Laser alignment of tetrafluoroethylene at 10 GW/cm²

Treat tetrafluoroethylene (SMILES FC(F)=C(F)F) as a rigid rotor with polarizabilities 5.69, 4.32 and 3.09 Å³ along its principal axes of inertia a, b and c (B3LYP/def2-SVPD), in a linearly polarized, nonresonant laser. With no angular momentum about the polarization, a state is a function of the polarization's direction n = (x, y, z) in that frame. In GHz, with L = −i n×∇ on the unit sphere, rounded rotational constants, a coupling of 0.3163 per Å³·GW/cm² and an isotropic shift dropped,

H = 5.48 L_x² + 3.22 L_y² + 2.03 L_z² − 8.22x² − 3.89y².

Ignoring nuclear spin, bound the ground level E, the distance δ to the lowest level that is odd under n → −n, and the alignment ⟨x²⟩. All claims are about this model, not about experiment.

Bounds, including derived ones, are rounded outwards (lower ones down, upper ones up). Percentages come from the printed numbers.

Write X = x², Y = y² and Z = z², so that X + Y + Z = 1. Since ‖(iL_x − w·yz)ψ‖² ≥ 0, L_x² ≥ w(Z − Y) − w²YZ for any real w, and cyclically for the other axes. The choices w = (−0.1947, 0.843, −0.742) give

5.48 L_x² ≥ −1.066956(Z − Y) − 0.2077363332YZ,
3.22 L_y² ≥ 2.71446(X − Z) − 2.28828978ZX,
2.03 L_z² ≥ −1.50626(Y − X) − 1.11764492XY,

so H ≥ U ≈ −3.9993X − 4.3293Y − 3.7814Z − 0.2077YZ − 2.2883ZX − 1.1176XY. A quadratic on a triangle is lowest at a corner, or at a stationary point of an edge or of the inside. The corners give −3.9993, −4.3293 and −3.7814, and the stationary points −4.4676 at (0.548, 0, 0.452) and −4.4681 at (0.352, 0.648, 0). Hence E ≥ −4.469, where the potential alone gives −8.22.

The table shows what each square is worth, with the other w's optimized again. If the w's add to zero, U is the local energy of the exponential of a quadratic form, as in Barta's method. Slack is the distance to the best upper bound below, −4.28948914, relative to the zero-point energy 3.93.

choice | bound | slack
all three free | −4.469 | 4.6%
sum zero: (−0.169, 0.87, −0.701) | −4.480 | 4.8%
without 5.48 L_x² | −4.627 | 8.6%
without 3.22 L_y² | −5.227 | 24%
without 2.03 L_z² | −4.873 | 15%

From above, a constant has energy −12.11/3, so E ≤ −4.036, too high by 6.5% of the zero-point energy. To converge, keep the spherical harmonics of one parity up to degree J (Ritz's upper bound), and among the rest replace the potential by −8.22. That lowers H and leaves only degree J + 2 coupled, while higher degrees lie above 2.03(J + 4)(J + 5) − 8.22.

J (even, odd) | E | odd level | δ | time
0, 1 | [−4.36, −4.03] | [−0.58, −0.45] | [3.45, 3.91] | 8 ms
2, 3 | [−4.28955, −4.28867] | [−0.56340, −0.56325] | [3.7252, 3.7263] | 9 ms
4, 5 | [−4.28948953, −4.28948914] | [−0.563388901, −0.563388868] | [3.72610, 3.72611] | 10 ms

This passes the three squares at J = 0. Without the laser δ would be 5.25, so it is now 0.71 of that. E is concave in the coefficient 8.22 of −x², with slope −⟨x²⟩. It is at least −4.256878 at 8.14 and −4.322189 at 8.3, and at most −4.289489 midway. So (−4.256878 + 4.289489)/0.08 ≤ ⟨x²⟩ ≤ (−4.289489 + 4.322189)/0.08, and the a axis of tetrafluoroethylene has 0.4076 ≤ ⟨x²⟩ ≤ 0.4088. The last Ritz state has means (0.408, 0.307, 0.285) for (X, Y, Z), uncertified.

Gaps and ratios use the printed bounds unless stated. Intermediate decimals and uncertified values are each rounded from full precision.